Shooting with a truncated series for a quartic-plus-sextic potential in three dimensions

(a) A particle in three dimensions has H = −∇² + V with V = r⁶/2 + 4r⁴ (ħ²/2m = 1). E₀ is its lowest energy. Enclose E₀ with a few terms of a Taylor series.
(b) E₀ is its lowest energy with angular momentum ℓ = 2. The rest is as in (a).

(a) The ground state has no node, so work among radial states. Here ∇²ψ = ψ″ + 2ψ′/r, with weight r².

Solve (H − E)Pφ = 0 by a series P = Σcₙrⁿ with c₀ = 1, and cut it off, leaving (H − E)Pφ = Rφ. If P > 0 and R ≥ 0, Barta's inequality gives E₀ ≥ E. If R ≤ 0 up to a first zero of P, then Pφ cut off there is a trial state, and E₀ ≤ E.

With E = 6 and φ = e^(−3r²/4), n(n + 1)cₙ = (3n − 15/2)cₙ₋₂ − (9/4)cₙ₋₄ + 4cₙ₋₆ + (1/2)cₙ₋₈. So c₂ = (−3/2)/6 = −1/4, c₄ = (−9/8 − 9/4)/20 = −27/160 and c₆ = (−567/320 + 9/16 + 4)/42 = 893/13440. Stopping there,
  P = 893r⁶/13440 − 27r⁴/160 − r²/4 + 1 = (r² − 8/3)²(893r²/13440 + 9/64) + 907r⁴/20160 + 26r²/945 > 0
  R = 893r¹²/26880 + 1219r¹⁰/6720 − 3403r⁸/3584 + 1749r⁶/1792 = (893/26880)r⁸(r² − 2)² + (11/35)r⁶(r² − 7/4)² + 947r⁸/53760 + 121r⁶/8960 ≥ 0
so E₀ ≥ 6.

With E = 13/2 and φ = e^(−7r²/4), n(n + 1)cₙ = (7n − 10)cₙ₋₂ − (49/4)cₙ₋₄ + 4cₙ₋₆ + (1/2)cₙ₋₈. So c₂ = 4/6 = 2/3, c₄ = (12 − 49/4)/20 = −1/80 and c₆ = (−2/5 − 49/6 + 4)/42 = −137/1260. Stopping there,
  P(2) = 1 + 8/3 − 1/5 − 2192/315 < 0
  −R = 137r¹²/2520 + 4447r¹⁰/10080 − 1163r⁸/720 + 6781r⁶/4032 = r⁶(r² − 3/2)²(137r²/2520 + 6091/10080) + 379r⁸/5040 + 12991r⁶/40320 ≥ 0 up to r = 2
so E₀ ≤ 13/2 = 6.5.

So 6.00 ≤ E₀ ≤ 6.50, a gap of 7.9% of the zero-point energy. Numerically (uncertified) E₀ ≈ 6.298. On the same scale the lower bound misses it by 4.7%, and the upper by 3.2%.

(b) Writing ψ = r²Yf(r), with Y a spherical harmonic, makes f a radial function in 7 dimensions, with ∇²f = f″ + 6f′/r and weight r⁶.

With E = 17 and φ = e^(−9r²/4), n(n + 5)cₙ = (9n − 7/2)cₙ₋₂ − (81/4)cₙ₋₄ + 4cₙ₋₆ + (1/2)cₙ₋₈. So c₂ = (29/2)/14 = 29/28 and c₄ = (1885/56 − 81/4)/36 = 751/2016. Stopping there,
  P = 751r⁴/2016 + 29r²/28 + 1 > 0
  R = 751r¹⁰/4032 + 253r⁸/126 − 2599r⁶/896 + 7415r⁴/4032 = r⁴(r² − 1)²(751r²/4032 + 7415/4032) + 2183r⁸/4032 + 227r⁶/384 ≥ 0
so E₀ ≥ 17.

With E = 19 and φ = e^(−3r²/2), n(n + 5)cₙ = (6n − 10)cₙ₋₂ − 9cₙ₋₄ + 4cₙ₋₆ + (1/2)cₙ₋₈. So c₂ = 2/14 = 1/7 and c₄ = (2 − 9)/36 = −7/36. Stopping there,
  P(2) = 1 + 4/7 − 28/9 < 0
  −R = 7r¹⁰/72 + 89r⁸/126 − 79r⁶/28 + 295r⁴/126 = r⁴(r² − 3/2)²(7r²/72 + 421919/431424) + (961/47936)r⁴(r² − 493/186)² ≥ 0 up to r = 2
so E₀ ≤ 19.

So 17.00 ≤ E₀ ≤ 19.00, a gap of 11% of the height above the bottom of the well. Numerically (uncertified) E₀ ≈ 18.202. On the same scale the lower bound misses it by 6.6%, and the upper by 4.4%.